Bazley's bounds for two particles on a sphere around a magnetic monopole, with dipolar repulsion

Two charged particles on a sphere that is pierced evenly by three flux quanta have H = ½(π₁² + π₂²) + V, with V = 30/r³ along the chord r, for unit radius. The π are kinetic momenta, every Landau level is kept, and there is no Zeeman term. E is the lowest level with total angular momentum 0, whose states are spatially antisymmetric.

Bounds are rounded outwards (lower ones down, upper ones up); a tiny safety margin can shift even round values. Gaps come from the printed numbers.

Write the state as f(r) times the free state in the lowest Landau level. On f, H = 3/2 + K + V, and means ⟨…⟩ have the weight r⁷ on [0, 2]. Here Krᵏ = ¼k(k + 8) rᵏ − k(k + 6) rᵏ⁻², so Kr² = −16 + 5r² and Kr⁴ = −40r² + 12r⁴. ⟨Krᵏ⟩ = 0 and ⟨r⟩ = 16/9 give ⟨r⁻³⟩ = 1/5, ⟨r⁻¹⟩ = 4/7, ⟨r²⟩ = 16/5, ⟨r³⟩ = 64/11, ⟨r⁴⟩ = 32/3, ⟨r⁵⟩ = 256/13, ⟨r⁶⟩ = 256/7, ⟨r⁷⟩ = 1024/15, ⟨r⁸⟩ = 128, ⟨r⁹⟩ = 4096/17 and ⟨r¹¹⟩ = 16384/19.

K has eigenfunctions f₀ = 1, f₁ = 1 − (5/16)r² and f₂ = 1 − (3/4)r² + (21/160)r⁴, at 0, 5 and 12, and ⟨f₁²⟩ = ⟨1 − (5/8)r² + (25/256)r⁴⟩ = 1 − 2 + 25/24 = 1/24 and ⟨f₂²⟩ = ⟨1 − (3/2)r² + (33/40)r⁴ − (63/320)r⁶ + (441/25600)r⁸⟩ = 1 − 24/5 + 44/5 − 36/5 + 441/200 = 1/200. If P projects on the first n, Schwarz's inequality gives Bazley's V ≥ P(PV⁻¹P)⁻¹P. K plus this smaller operator is an n × n matrix with all other levels untouched, so its levels are lower bounds. V⁻¹ = r³/30 needs
⟨f₀|r³|f₀⟩ = ⟨r³⟩ = 64/11
⟨f₀|r³|f₁⟩ = ⟨r³ − (5/16)r⁵⟩ = 64/11 − 80/13 = −48/143
⟨f₁|r³|f₁⟩ = ⟨r³ − (5/8)r⁵ + (25/256)r⁷⟩ = 64/11 − 160/13 + 20/3 = 76/429
⟨f₀|r³|f₂⟩ = ⟨r³ − (3/4)r⁵ + (21/160)r⁷⟩ = 64/11 − 192/13 + 224/25 = 32/3575
⟨f₁|r³|f₂⟩ = ⟨r³ − (17/16)r⁵ + (117/320)r⁷ − (21/512)r⁹⟩ = 64/11 − 272/13 + 624/25 − 168/17 = −1656/60775
⟨f₂|r³|f₂⟩ = ⟨r³ − (3/2)r⁵ + (33/40)r⁷ − (63/320)r⁹ + (441/25600)r¹¹⟩ = 64/11 − 384/13 + 1408/25 − 4032/85 + 7056/475 = 22128/1154725.
Normalized, V⁻¹ ≈ [[0.1939, −0.05481, 0.004220], [−0.05481, 0.1417, −0.06293], [0.004220, −0.06293, 0.1278]], which is inverted before rounding.
n = 1 gives the level 30/(64/11) ≈ 5.156, but f₁ stays at 5, so only E − 3/2 ≥ 5.
For n = 2, inverting and adding K gives [[5.789, 2.239], [2.239, 12.922]], with lowest eigenvalue 9.3555 − √(3.5665² + 2.239²) ≈ 5.144 < 12, so E − 3/2 ≥ 5.144.
For n = 3, inverting and adding K gives [[5.928, 2.823, 1.195], [2.823, 15.376, 5.017], [1.195, 5.017, 22.260]], with lowest eigenvalue 5.146 < 21, so E − 3/2 ≥ 5.146.

From above, ⟨1/r³ − (5/16)/r⟩ = 1/5 − 5/28 = 3/140 and ⟨1/r³ − (5/8)/r + (25/256)r⟩ = 1/5 − 5/14 + 25/144 = 83/5040 give the Ritz matrix [[6.000, 3.149], [3.149, 16.857]], with lowest eigenvalue 11.4285 − √(5.4285² + 3.149²) ≈ 5.153. Here are the bounds on E − 3/2, with gaps relative to V's shift of this level, about 5.15.
n | lower | upper | gap
1 | 5.000 | 6.001 | 19%
2 | 5.1444 | 5.1527 | 0.16%
4 | 5.146758 | 5.146844 | 0.0017%
8 | 5.1467987554 | 5.1467987638 | 1.6×10⁻⁷%
Altogether 6.6467987554 ≤ E ≤ 6.6467987638.